Weighted clusters for the transverse-field Ising antiferromagnet on the breathing kagome lattice, J = (1, 0.2), h = 0.8

Spins 1/2 with Pauli matrices X, Y, Z sit on the infinite breathing kagome lattice. Its 2D cell has three sites (A1 to A3), and A2(1,−1) is A2 shifted by (1,−1) cells. Each cell's six bonds form two symmetry classes:
class 1, J₁ = 1: A1–A2, A1–A3, A2–A3 (making triangles)
class 2, J₂ = 0.2: A1–A2(1,−1), A1–A3(0,−1), A2–A3(−1,0) (making triangles)
H = Σ J ZᵢZⱼ − h Σ Xᵢ counts each bond once, with h = 0.8. Bound the ground-state energy per site, e.

Bounds are rounded outwards (lower ones down, upper ones up). Gaps and percentages come from the printed numbers.

Let z₁, z₂ be the means of ⟨ZZ⟩ over each class and x that of ⟨X⟩ over the sites. Then e = z₁ + 0.2 z₂ − 0.8 x. A site's X term anticommutes with its half of its bonds, of norm 1.2. Their squares add, so e ≥ −√(0.8² + 1.2²) ≥ −1.4423.

Any state bounds e from above. These repeat a unit along the given cell vectors, perhaps with commuting or disjoint gates on top, so that interval arithmetic can evaluate them on the infinite lattice.
optimized unit | repeated by | e ≤
three unentangled spins | (1,0) (0,1) | −0.8444
three spins with 6 commuting gates exp(−iθSᶻSᶻ), one a bond, in local axes | (1,0) (0,1) | −0.9823
one 12-site cluster | (2,−2) (1,1) | −0.9805
one 12-site cluster joined by three 3-site gates | (2,0) (0,2) | −0.9852

For Anderson's cluster bound, spread one cell's total couplings, 3 for z₁, 0.6 for z₂ and −2.4 for x, over the matching terms in a cluster, to make an operator W. Averaged over its symmetry copies, ⟨W⟩ = 3e in the ground state, so e ≥ λ/3 for its lowest eigenvalue λ. The weights can be tuned, and other terms added with weights that cancel over equivalent places, since neither changes that average. These are five of 38 clusters tried with tuned weights, each the best trade-off of bound and simplicity in its size range, except II, picked as a weaker contrast:
I, A1 with its four neighbours: A1, A2, A3, A3(0,−1), A2(1,−1)
II, a hexagon: A1, A2, A3(−1,0), A1(−1,0), A2(0,−1), A3(0,−1)
III, A1 with its four neighbours and two further sites: A1, A2, A3, A3(0,−1), A2(1,−1), A2(1,0), A3(−1,0)
IV, a class-1 triangle with its six neighbours: A1, A2, A3, A1(0,1), A2(1,0), A3(−1,0), A3(0,−1), A1(−1,1), A2(1,−1)
V, a hexagon with its six neighbours: A1, A2, A3(−1,0), A1(−1,0), A2(0,−1), A3(0,−1), A1(−1,1), A2(1,−1), A3(−1,−1), A3, A1(0,−1), A2(−1,0)

The table has certified lower bounds on e, with the number of free weights in brackets. The gap is from a row's best bound to the best trial state's energy, relative to that energy's magnitude, 0.9852.
cluster | sites | bonds by class | equal weights | tuned weights | added pair terms | added three-site terms | gap | seconds
I | 5 | 3+3 | −1.0367 | −0.9977 (4) | −0.9926 (8) | −0.9926 (12) | 0.75% | 0.1
II | 6 | 3+3 | −1.3568 | none free | none free | none free | 38% | <0.1
III | 7 | 3+5 | −1.0615 | −0.9959 (6) | −0.9925 (18) | −0.9925 (52) | 0.74% | 0.7
IV | 9 | 3+9 | −1.0722 | −0.9910 (2) | −0.9905 (4) | −0.9905 (6) | 0.54% | 0.4
V | 12 | 9+9 | −1.0162 | −0.9908 (4) | −0.9893 (14) | not run | 0.42% | 6
On V, tuned weights close 82% of the gap from −1.0162 and added pair terms 4.8%. The 5 sites of I beat the 6 of II by 0.3642.

Number the sites of IV from 1 to 9. Each row's terms share its weight evenly.
for | terms | equal weight | mean in a ground state of that W | tuned weight
z₁ | 1–2, 1–3, 2–3 | 3 | −0.320 | 3
z₂ | 1–7, 1–9, 2–6, 2–8, 3–4, 3–5 | 0.4 | −0.121 | 0.55
z₂ | 4–5, 6–8, 7–9 | 0.2 | −0.098 | 0.05
x | 1, 2, 3 | −0.8 | 0.763 | −2.38
x | 4, 5, 6, 7, 8, 9 | −1.6 | 0.986 | −0.02
Equal weights let x be 0.763 on site 1 but 0.986 on the equivalent site 4. Tuning gives these two terms the weights −0.79 and −0.0033, and both means become 0.868 in a mixture of the tuned W's lowest states. With these rounded weights, interval Cholesky factorization proves W ≥ −2.9737, so e ≥ −0.9913. The table's −0.9910 comes from a separate certificate, with the weights tuned to seven decimals.

That optimum still tells apart operators that the lattice makes equivalent. Added terms equalize the set below, the best of up to four tried, using one of the two further free weights.
added terms | mean beforehand | weight
Y₁Y₇, Y₁Y₉, Y₂Y₆, Y₃Y₄, Y₃Y₅, Y₂Y₈ | 0.096 | −0.0119
Y₄Y₅, Y₆Y₈, Y₇Y₉ | 0.317 | 0.0119
The five earlier weights are now 3, 0.5395, 0.0605, −2.3716, −0.0284. With this rounding, W ≥ −2.9713, so e ≥ −0.9905, a gain of 0.0008.

The best lower bound is the table's entry for V with added pair terms, whose certificate isn't printed. So −0.9893 ≤ e ≤ −0.9852, which is 0.1408 to 0.1449 below the unentangled state's −0.8444. Diagonalizing 12 sites with periods (2,−2) (1,1) gives an uncertified −0.9893.
uncertified mean | optimum of cluster V | best trial state | difference × coefficient in e
z₁ | −0.2672 | −0.2637 | 0.0035
z₂ | −0.1328 | −0.0998 | 0.0066
x | 0.8694 | 0.8771 | −0.0062
The last column adds up to 0.0039, which differs from cluster V's gap of 0.0041 owing to rounding.

Retuning cluster IV, without added terms, at other values of h gives these bounds, beside its uncertified means:
h | e ≥ | z₁ | z₂ | x
0.2 | −0.5187 | −0.33 | −0.29 | 0.67
0.4 | −0.6623 | −0.31 | −0.23 | 0.76
0.6 | −0.8215 | −0.29 | −0.18 | 0.83
1 | −1.1676 | −0.25 | −0.12 | 0.90
1.2 | −1.3492 | −0.23 | −0.10 | 0.92
1.6 | −1.7220 | −0.20 | −0.07 | 0.94
Used as a trial state at another h, the original ground state has energy e + (−x)(h − 0.8), which can't be below that row's bound. Since e ≤ −0.9852, h = 1.2 gives x ≤ (−1.3492 + 0.9852)/(−0.4) ≤ 0.910 and h = 0.6 gives x ≥ (−0.8215 + 0.9852)/0.2 ≥ 0.818.